The spinless Salpeter equation for a particle of mass 0.5 in a harmonic trap with a Gaussian dimple

In the continuum in three dimensions (ħ = c = 1), H = √(p² + 0.25) + V(r), with V = r²/2 − 20e^(−0.5r²). Bound the lowest level E for ℓ = 0, 1 and 2. Gaps are relative to the kinetic energy, without the rest mass.

Bounds are rounded outwards (lower ones down, upper ones up). Gaps and other percentages come from the printed numbers.

Two local substitutes for the root give lower bounds. One is Herbst's inequality, which in the sector ℓ is |p| ≥ C/r with C = 2Γ(ℓ/2 + 1)²/Γ(ℓ/2 + ½)². It's applied after √(p² + 0.25) ≥ s|p| + 0.5√(1 − s²) for any s in [0, 1]. The other uses that the square root is operator monotone: for any φ(r), 0.25 + p² ≥ M = 0.25 + φ′ + (2ℓ + 2)φ/r − φ², so H ≥ V + √M if M ≥ 0. From above, the root lies below each tangent (0.25 + p² + μ²)/(2μ), which gives a Schrödinger operator, and Ritz's method can take it exactly in momentum space. All bounds are proved in interval arithmetic. Brackets show the gap to the best bound on the other side.

For ℓ = 0, where the kinetic energy is about 2.81 (uncertified):
- With C = 2/π and s = 0.98, V + 0.98C/r ≥ −17.002, with its minimum at r ≈ 0.31, and the mass adds about 0.099, so E ≥ −16.91 (70%).
- φ = 1.7r/(0.25 + r²) gives M = 0.25 + 5.1/(0.25 + r²) − 6.29r²/(0.25 + r²)² and E ≥ −15.87 (33%), tightest at r ≈ 0.32.
- φ = 2r/(0.25 + r²) − 0.62r e^(−r) gives M = 0.25 + 6/(0.25 + r²) − 1.86e^(−r) + 0.62r e^(−r) − 8r²/(0.25 + r²)² + 2.48r²e^(−r)/(0.25 + r²) − 0.3844r²e^(−2r) and E ≥ −15.81 (30%), tightest at r ≈ 0.35.
- The best φ solves a Klein–Gordon problem: a validated node count shows 0.25 + p² ≥ max(−15.46 − V, 0)², so E ≥ −15.46 (18%).
- The nonrelativistic tangent μ = 0.5 adds 0.5 to the level of p² + V, at most −11.190, so E ≤ −10.69 (170%).
- The tangent μ = 3.5 adds about 1.786 to the level of p²/7 + V, at most −16.454, so E ≤ −14.66 (28%).
- The radial function e^(−3.9r) has ⟨V⟩ ≈ −18.141 and ⟨p²⟩ = 15.21, so Jensen's inequality would put its kinetic term below 3.932. Its momentum density, ∝ p²/(p² + 15.21)⁴, gives about 3.363, so E ≤ −14.77 (25%).
- Polynomials of 4, 6 and 8 terms times e^(−6r) give E ≤ −14.9492, −14.9543 and −14.9545 (1.2 s).
So −15.46 ≤ E ≤ −14.9545, a gap of 18%. The last Ritz step gained under 0.1% of that.

For ℓ = 1, where the kinetic energy is about 4.16 (uncertified):
- With C = π/2 and s = 1, V + C/r ≥ −14.489, with its minimum at r ≈ 0.43, so E ≥ −14.49 (40%).
- φ = 20r e^(−2r) gives M = 0.25 + 100e^(−2r) − 40r e^(−2r) − 400r²e^(−4r) and E ≥ −13.51 (17%), tightest at r ≈ 0.49.
- φ = 15r e^(−2r) + 1.7r/(1 + r²) gives M = 0.25 + 8.5/(1 + r²) − 6.29r²/(1 + r²)² + 75e^(−2r) − 30r e^(−2r) − 51r²e^(−2r)/(1 + r²) − 225r²e^(−4r) and E ≥ −13.46 (15%), tightest at r ≈ 0.46.
- The best φ gives E ≥ −13.06 (5.8%).
- The nonrelativistic tangent μ = 0.5 adds 0.5 to the level of p² + V, at most −5.983, so E ≤ −5.48 (182%).
- The tangent μ = 4.8 adds about 2.426 to the level of p²/9.6 + V, at most −14.991, so E ≤ −12.56 (12%).
- The radial function r e^(−5.2r) has ⟨V⟩ ≈ −17.403 and ⟨p²⟩ = 27.04, so Jensen's inequality would put its kinetic term below 5.224. Its momentum density, ∝ p⁴/(p² + 27.04)⁶, gives about 4.741, so E ≤ −12.66 (9.6%).
- Polynomials of 4, 6 and 8 terms times r e^(−8r) give E ≤ −12.8176, −12.8192 and −12.8192 (1.2 s).
So −13.06 ≤ E ≤ −12.8192, a gap of 5.8%. The last Ritz step gained under 0.1% of that.

For ℓ = 2, where the kinetic energy is about 5.31 (uncertified):
- With C = 8/π and s = 1, V + C/r ≥ −12.439, with its minimum at r ≈ 0.52, so E ≥ −12.44 (27%).
- φ = 5r/(0.25 + r²) gives M = 0.25 + 35/(0.25 + r²) − 35r²/(0.25 + r²)² and E ≥ −11.67 (13%), tightest at r ≈ 0.57.
- φ = 5.5r/(0.25 + r²) − 11r e^(−5r) gives M = 0.25 + 38.5/(0.25 + r²) − 41.25r²/(0.25 + r²)² − 77e^(−5r) + 55r e^(−5r) + 121r²e^(−5r)/(0.25 + r²) − 121r²e^(−10r) and E ≥ −11.57 (11%), tightest at r ≈ 0.58.
- The best φ gives E ≥ −11.11 (2.4%).
- The nonrelativistic tangent μ = 0.5 adds 0.5 to the level of p² + V, at most −1.372, so E ≤ −0.87 (193%).
- The tangent μ = 5.9 adds about 2.9712 to the level of p²/11.8 + V, at most −13.7211, so E ≤ −10.74 (7.0%).
- The radial function r² e^(−6.3r) has ⟨V⟩ ≈ −16.736 and ⟨p²⟩ = 39.69, so Jensen's inequality would put its kinetic term below 6.320. Its momentum density, ∝ p⁶/(p² + 39.69)⁸, gives about 5.892, so E ≤ −10.84 (5.1%).
- Polynomials of 4, 6 and 8 terms times r² e^(−10r) give E ≤ −10.9806, −10.9817 and −10.9818 (1.2 s).
So −11.11 ≤ E ≤ −10.9818, a gap of 2.4%. The last Ritz step gained under 0.1% of that.

The step from ℓ = 0 to ℓ = 1 is therefore between 1.89 and 2.65.